20 spin-polarized electrons on Haldane's sphere at 2l = 37 with V₁, V₃ and V₅ repulsion

N = 20 spin-polarized electrons share the 38 orbitals of one Landau level on a sphere, a finite shell with l = 37/2. That is one flux quantum below the value 2l = 2 N − 2 of the composite-fermion liquid ν = 1/2 state. With n_m the number of pairs of angular momentum 2l − m (m odd), and Haldane's pseudopotentials V_m as coefficients,
H = n₁ + n₃ + n₅.
Bound the ground-state energy E.

Bounds are rounded outwards (lower ones down, upper ones up), and the certificate's constant down. Gaps come from the printed numbers, and the shares of the excess are rounded to sum to 100%.

The 19 numbers n_m ≥ 0 sum to 190. Spread evenly over the pair states they give 55.95, the mean energy of all 3.4×10¹⁰ states. The occupations 00011111111110000000000001111111111000 of the L_z orbitals give E ≤ 47.62. An unrestricted determinant (0.1 s) gives E ≤ 47.05. Gaps to the best upper bound are given as shares of the 8.90 gained below that mean.

Minimizing ⟨H⟩ over mean n_m, under conditions that every state obeys, bounds E from below. The rank-k density multipole has the square G_k = 20 + 2 Σ R_k(m) n_m ≥ 0, where the 6j symbol in R_k(m) = 38(−1)^m{37/2 37/2 37−m; 37/2 37/2 k} makes it a polynomial in x = (37 − m)(38 − m)/721.5 − 1: R₁ = x, R₂ = (1443 x² + 2 x − 481)/960. The 18 holes form h_m = n_m − (1/19) w_m ≥ 0 pairs in a channel of w_m states, so n₁ ≥ 73/19, n₃ ≥ 69/19, n₅ ≥ 65/19 and so on.
The G_k with k ≤ 2 leave the bound at the trivial 0.
With G₁, …, G₃ alone, the minimum 19.09 has n₁ ≈ 19.09, n₇ ≈ 91.94, n₂₁ ≈ 37.93 and n₂₃ ≈ 41.04, where R₃ ≈ 0.256, −0.378, 0.333, 0.175 and G₁ = G₂ = G₃ = 0. Dually, with rounded multipliers, every V_m ≥ 0.1724 + 0.5139 R₁ + 0.5422 R₂ + 0.3118 R₃, and Σ R_k n_m ≥ −10, so E ≥ 190·0.1724 − 10·1.3679 ≥ 19.07.
With G₁, …, G₄ alone, the minimum 20.72 has n₁ ≈ 20.73, n₇ ≈ 85.78, n₁₉ ≈ 38.70, n₂₁ ≈ 34.01 and n₃₇ ≈ 10.78, where R₄ ≈ −0.048, 0.084, −0.326, −0.423, 1.000 and G₁ = G₂ = G₃ = G₄ = 0. Dually, again with rounded multipliers, every V_m ≥ 0.1876 + 0.4875 R₁ + 0.5450 R₂ + 0.3534 R₃ + 0.1083 R₄, so E ≥ 190·0.1876 − 10·1.4942 ≥ 20.70.
With G₁, …, G₈ alone, the minimum 27.84 has n₁ ≈ 25.44, n₃ ≈ 2.41, n₇ ≈ 52.31, n₁₃ ≈ 57.15, n₁₅ ≈ 11.85, n₂₅ ≈ 22.44, n₂₇ ≈ 6.30 and n₃₇ ≈ 12.11, where R₈ ≈ −0.428, 0.339, −0.261, 0.070, −0.225, 0.081, −0.250, 1.000 and G₁ = G₂ = G₃ = G₅ = G₆ = G₇ = G₈ = 0.
With G₁, …, G₁₀ alone, the minimum 30.78 has n₁ ≈ 15.28, n₃ ≈ 15.50, n₇ ≈ 61.72, n₁₁ ≈ 0.430, n₁₃ ≈ 34.45, n₂₁ ≈ 30.21, n₂₃ ≈ 10.58, n₂₇ ≈ 17.83 and n₂₉ ≈ 3.98, where R₉ ≈ −0.353, 0.253, 0.023, −0.016, −0.266, −0.005, −0.284, 0.050, 0.369 and G₁ = G₂ = G₃ = G₄ = G₆ = G₇ = G₈ = G₉ = 0.
Each row gives the bound, and the multipole that its minimum violates most, both from unrounded n_m.
conditions | E ≥ | gap | worst multipole | time
G_k, k ≤ 2 | 0.00 | 529% | G₃ = −171 | <1 ms
G_k, k ≤ 3 | 19.09 | 314% | G₇ = −74 | <1 ms
G_k, k ≤ 4 | 20.72 | 296% | G₇ = −101 | 1 ms
G_k, k ≤ 5 | 20.72 | 296% | G₇ = −101 | 1 ms
G_k, k ≤ 6 | 20.72 | 296% | G₇ = −101 | 2 ms
G_k, k ≤ 8 | 27.84 | 216% | G₉ = −63 | 3 ms
G_k, k ≤ 10 | 30.78 | 183% | G₁₃ = −53 | 7 ms
G_k, k ≤ 12 | 30.82 | 182% | G₁₃ = −57 | 9 ms
G_k, k ≤ 16 | 32.25 | 166% | G₂₀ = −17 | 20 ms
G_k, k ≤ 20 | 32.61 | 162% | G₂₉ = −14 | 30 ms
G_k, k ≤ 28 | 32.63 | 162% | G₂₉ = −6.5 | 0.1 s
G_k, k ≤ 37 | 32.66 | 162% | all ≥ 0 | 0.2 s
all G_k, holes | 34.19 | 144% | all ≥ 0 | 0.2 s

A rounded certificate for the full linear program subtracts
0.383 G₁ + 0.3448 G₂ + 0.1494 G₃ + 0.1094 G₆ + 0.1849 G₇ + 0.1563 G₈ + 0.0645 G₉ + 0.022 G₁₂ + 0.0454 G₁₃ + 0.033 G₁₄ + 0.015 G₁₉ + 0.014 G₂₀ + 0.0035 G₂₁ + 0.0002 G₂₆ + 0.4648 h₅ + 0.022 h₁₉ + 0.0189 h₂₅ + 0.0112 h₂₇
from H, leaving the constant −28.83781 and pair energies ≥ 0.33168. So E ≥ 190·0.33168 − 28.83781 ≥ 34.18. The best trial state's excess of 12.87 over that sits, by unrounded values, in h₅ (40%), G₈ (12%), G₇ (11%), G₂ (6%), G₆ (5%) and G₉ (5%), with the other 21% in smaller terms. The unrounded certificate, which isn't printed, proves the stronger 34.19.

For cubic O, O†O + OO† has no three-body part, so it constrains the n_m too. Its positivity for O = a†a†a† (T1: 51 blocks up to 6×6, 0.1 s) gives 39.08 (gap 90%). Adding O = a†a†a (T2: 55 blocks up to 19×19, 0.3 s) gives 42.26 (gap 54%). In all, 42.26 ≤ E ≤ 47.05, with the lower bound from the run with T2, whose own certificate isn't printed.

The mean n_m for m ≤ 19 at each optimum, and the structure factor from all the unrounded n_m (uncertified):
m | x | spread evenly | linear program | + T1, T2 | best trial
1 | 0.85 | 19.73 | 22.14 | 19.38 | 18.60
3 | 0.65 | 18.65 | 8.63 | 13.29 | 14.00
5 | 0.46 | 17.57 | 3.42 | 9.60 | 14.44
7 | 0.29 | 16.49 | 37.29 | 25.11 | 18.00
9 | 0.13 | 15.41 | 5.00 | 15.96 | 19.01
11 | −0.03 | 14.32 | 26.91 | 19.91 | 18.20
13 | −0.17 | 13.24 | 21.82 | 14.30 | 16.03
15 | −0.30 | 12.16 | 13.16 | 14.14 | 13.16
17 | −0.42 | 11.08 | 8.53 | 11.38 | 10.30
19 | −0.53 | 10.00 | 1.95 | 6.53 | 7.88
G_k/20 for k = 1, …, 12, linear program: 0, 0, 0, 2.91, 0.09, 0, 0, 0, 0, 0.71, 1.81, 0.
+ T1, T2: 0.02, 0.08, 0.20, 1.85, 0.37, 0.25, 0.18, 0.25, 0.52, 0.87, 0.61, 0.46.
Best trial: 0.05, 0.12, 0.19, 1.66, 0.28, 0.33, 0.37, 0.49, 0.47, 0.58, 0.53, 0.55.

Adding ⟨H⟩ ≤ 47.05 and extremizing each quantity proves that every ground state has 12.49 ≤ ⟨n₁⟩ ≤ 23.04, 10.26 ≤ ⟨n₃⟩ ≤ 24.51, 2.52 ≤ ⟨G₄⟩ ≤ 42.55 and G₁ ≤ 12.5. As L(L + 1) = 360.75 G₁, its angular momentum is L ≤ 66, out of a possible 180.